Testing a trial state with one node for a Coulomb-plus-linear potential in four dimensions

(a) A particle in four dimensions has H = −∇² + V with V = 4r − 2/r (ħ²/2m = 1). E₀ < E₁ < … are its levels among radial states. Here ∇²ψ = ψ″ + 3ψ′/r, with weight r³. The state ψ = (r − 7/6)φ with φ = r e^(−3r) has as many nodes as the eigenfunction of E₁, and mean energy C. Prove or refute the claim E₁ ≤ C.
(b) As in (a), with V = 4r − 4/r, ψ = (r − 1)φ and φ = e^(−2r).
(c) As in (a), with V = 4r − 10/r, ψ = (r − 3/5)φ and φ = e^(−4r).

Bounds are rounded outwards (lower ones down, upper ones up), and C is rounded towards E₁. Gaps and percentages come from the rounded numbers as printed.

(a) The variational principle covers the trial state only if it is orthogonal to the exact lowest state. Here ψ′/φ = −3r + 11/2 − 7/(6r). Averaging over the normalized φ², ⟨rⁿ⁺¹⟩/⟨rⁿ⟩ = (n + 6)/6, so ⟨1/r²⟩ = 9/5, ⟨1/r⟩ = 6/5, ⟨r⟩ = 1, ⟨r²⟩ = 7/6 and ⟨r³⟩ = 14/9. Then
  norm = ⟨r² − 7r/3 + 49/36⟩ = 7/6 − 7/3 + 49/36 = 7/36
  kinetic = ⟨9r² − 33r + 149/4 − 77/(6r) + 49/(36r²)⟩ = 21/2 − 33 + 149/4 − 77/5 + 49/20 = 9/5
  potential = ⟨4r³ − 28r²/3 + 31r/9 + 14/3 − 49/(18r)⟩ = 56/9 − 98/9 + 31/9 + 14/3 − 49/15 = 8/45
so C = (9/5 + 8/45)/(7/36) = 356/35 > 10.17.

The Coulomb potential V₀ = −9/r has levels eₙ = −81/(2n + 3)². Since
  r(V − V₀ − 21/2) = 4r² − 21r/2 + 7 = 4(r − 21/16)² + 7/64 ≥ 0
min–max gives E₁ ≥ −81/25 + 21/2 = 363/50.

A second Ritz value is always an upper bound. Take φ = r e^(−5r/2) and the orthogonal χ = (r − 6/5)φ. Matrix elements are taken as (g, Hh) = ∫(g′h′ + Vgh). Averaging over the normalized φ², ⟨rⁿ⁺¹⟩/⟨rⁿ⟩ = (n + 6)/5, so ⟨1/r²⟩ = 5/4, ⟨1/r⟩ = 1, ⟨r⟩ = 6/5, ⟨r²⟩ = 42/25 and ⟨r³⟩ = 336/125. Then
  (φ, Hφ) = ⟨4r + 25/4 − 7/r + 1/r²⟩ = 24/5 + 25/4 − 7 + 5/4 = 53/10
  (φ, Hχ) = ⟨4r² + 29r/20 − 17 + 52/(5r) − 6/(5r²)⟩ = 168/25 + 87/50 − 17 + 52/5 − 3/2 = 9/25
  (χ, Hχ) = ⟨4r³ − 67r²/20 − 531r/25 + 179/5 − 372/(25r) + 36/(25r²)⟩ = 1344/125 − 1407/250 − 3186/125 + 179/5 − 372/25 + 9/5 = 589/250
  ‖χ‖² = ⟨r² − 12r/5 + 36/25⟩ = 42/25 − 72/25 + 36/25 = 6/25
The Ritz values solve (E − 53/10)(E − 589/60) = 27/50, so E₀ ≤ 907/120 − √((271/120)² + 27/50) < 5.19 and E₁ ≤ 907/120 + √((271/120)² + 27/50) < 9.94. That is less than C, so the claim is true here.

So 7.26 ≤ E₁ ≤ 9.94, a gap of 58% of the spacing E₁ − E₀ (4.66). Numerically (uncertified) E₁ ≈ 9.738. On the same scale the lower bound misses it by 53%, and the upper by 4.3%.

(b) Here ψ′/φ = 3 − 2r. Averaging over the normalized φ², ⟨rⁿ⁺¹⟩/⟨rⁿ⟩ = (n + 4)/4, so ⟨1/r⟩ = 4/3, ⟨r⟩ = 1, ⟨r²⟩ = 5/4 and ⟨r³⟩ = 15/8. Then
  norm = ⟨r² − 2r + 1⟩ = 5/4 − 2 + 1 = 1/4
  kinetic = ⟨4r² − 12r + 9⟩ = 5 − 12 + 9 = 2
  potential = ⟨4r³ − 8r² + 8 − 4/r⟩ = 15/2 − 10 + 8 − 16/3 = 1/6
so C = (2 + 1/6)/(1/4) = 26/3 > 8.66.

The Coulomb potential V₀ = −9/r has levels eₙ = −81/(2n + 3)². Since
  r(V − V₀ − 80/9) = 4r² − 80r/9 + 5 = 4(r − 10/9)² + 5/81 ≥ 0
min–max gives E₁ ≥ −81/25 + 80/9 = 1271/225.

Take φ = r e^(−8r/3) and the orthogonal χ = (r − 9/8)φ. Averaging over the normalized φ², ⟨rⁿ⁺¹⟩/⟨rⁿ⟩ = 3(n + 6)/16, so ⟨1/r²⟩ = 64/45, ⟨1/r⟩ = 16/15, ⟨r⟩ = 9/8, ⟨r²⟩ = 189/128 and ⟨r³⟩ = 567/256. Then
  (φ, Hφ) = ⟨4r + 64/9 − 28/(3r) + 1/r²⟩ = 9/2 + 64/9 − 448/45 + 64/45 = 277/90
  (φ, Hχ) = ⟨4r² + 47r/18 − 20 + 25/(2r) − 9/(8r²)⟩ = 189/32 + 47/16 − 20 + 40/3 − 8/5 = 277/480
  (χ, Hχ) = ⟨4r³ − 17r²/9 − 1229r/48 + 40 − 261/(16r) + 81/(64r²)⟩ = 567/64 − 357/128 − 3687/128 + 40 − 87/5 + 9/5 = 533/320
  ‖χ‖² = ⟨r² − 9r/4 + 81/64⟩ = 189/128 − 81/32 + 81/64 = 27/128
The Ritz values solve (E − 277/90)(E − 1066/135) = 76729/48600, so E₀ ≤ 2963/540 − √((1301/540)² + 76729/48600) < 2.77 and E₁ ≤ 2963/540 + √((1301/540)² + 76729/48600) < 8.21. That is less than C, so the claim is true here.

So 5.64 ≤ E₁ ≤ 8.21, a gap of 47% of the spacing E₁ − E₀ (5.52). Numerically (uncertified) E₁ ≈ 8.006. On the same scale the lower bound misses it by 43%, and the upper by 3.7%.

(c) Here ψ′/φ = 17/5 − 4r. Averaging over the normalized φ², ⟨rⁿ⁺¹⟩/⟨rⁿ⟩ = (n + 4)/8, so ⟨1/r⟩ = 8/3, ⟨r⟩ = 1/2, ⟨r²⟩ = 5/16 and ⟨r³⟩ = 15/64. Then
  norm = ⟨r² − 6r/5 + 9/25⟩ = 5/16 − 3/5 + 9/25 = 29/400
  kinetic = ⟨16r² − 136r/5 + 289/25⟩ = 5 − 68/5 + 289/25 = 74/25
  potential = ⟨4r³ − 24r²/5 − 214r/25 + 12 − 18/(5r)⟩ = 15/16 − 3/2 − 107/25 + 12 − 48/5 = −977/400
so C = (74/25 − 977/400)/(29/400) = 207/29 > 7.13.

The Coulomb potential V₀ = −27/(2r) has levels eₙ = −729/(4(2n + 3)²). Since
  r(V − V₀ − 37/5) = 4r² − 37r/5 + 7/2 = 4(r − 37/40)² + 31/400 ≥ 0
min–max gives E₁ ≥ −729/100 + 37/5 = 11/100.

Take φ = r^(1/4) e^(−3r) and the orthogonal χ = (r − 3/4)φ. Averaging over the normalized φ², ⟨rⁿ⁺¹⟩/⟨rⁿ⟩ = (2n + 9)/12, so ⟨1/r²⟩ = 144/35, ⟨1/r⟩ = 12/7, ⟨r⟩ = 3/4, ⟨r²⟩ = 11/16 and ⟨r³⟩ = 143/192. Then
  (φ, Hφ) = ⟨4r + 9 − 23/(2r) + 1/(16r²)⟩ = 3 + 9 − 138/7 + 9/35 = −261/35
  (φ, Hχ) = ⟨4r² + 6r − 85/4 + 143/(16r) − 3/(64r²)⟩ = 11/4 + 9/2 − 85/4 + 429/28 − 27/140 = 79/70
  (χ, Hχ) = ⟨4r³ + 3r² − 115r/4 + 227/8 − 111/(16r) + 9/(256r²)⟩ = 143/48 + 33/16 − 345/16 + 227/8 − 333/28 + 81/560 = 89/840
  ‖χ‖² = ⟨r² − 3r/2 + 9/16⟩ = 11/16 − 9/8 + 9/16 = 1/8
The Ritz values solve (E + 261/35)(E − 89/105) = 12482/1225, so E₀ ≤ −347/105 − √((436/105)² + 12482/1225) < −8.54 and E₁ ≤ −347/105 + √((436/105)² + 12482/1225) < 1.94. That is less than C, so the claim is true here.

So 0.11 ≤ E₁ ≤ 1.94, a gap of 17% of the spacing E₁ − E₀ (10.7). Numerically (uncertified) E₁ ≈ 1.839. On the same scale the lower bound misses it by 16%, and the upper by 0.94%.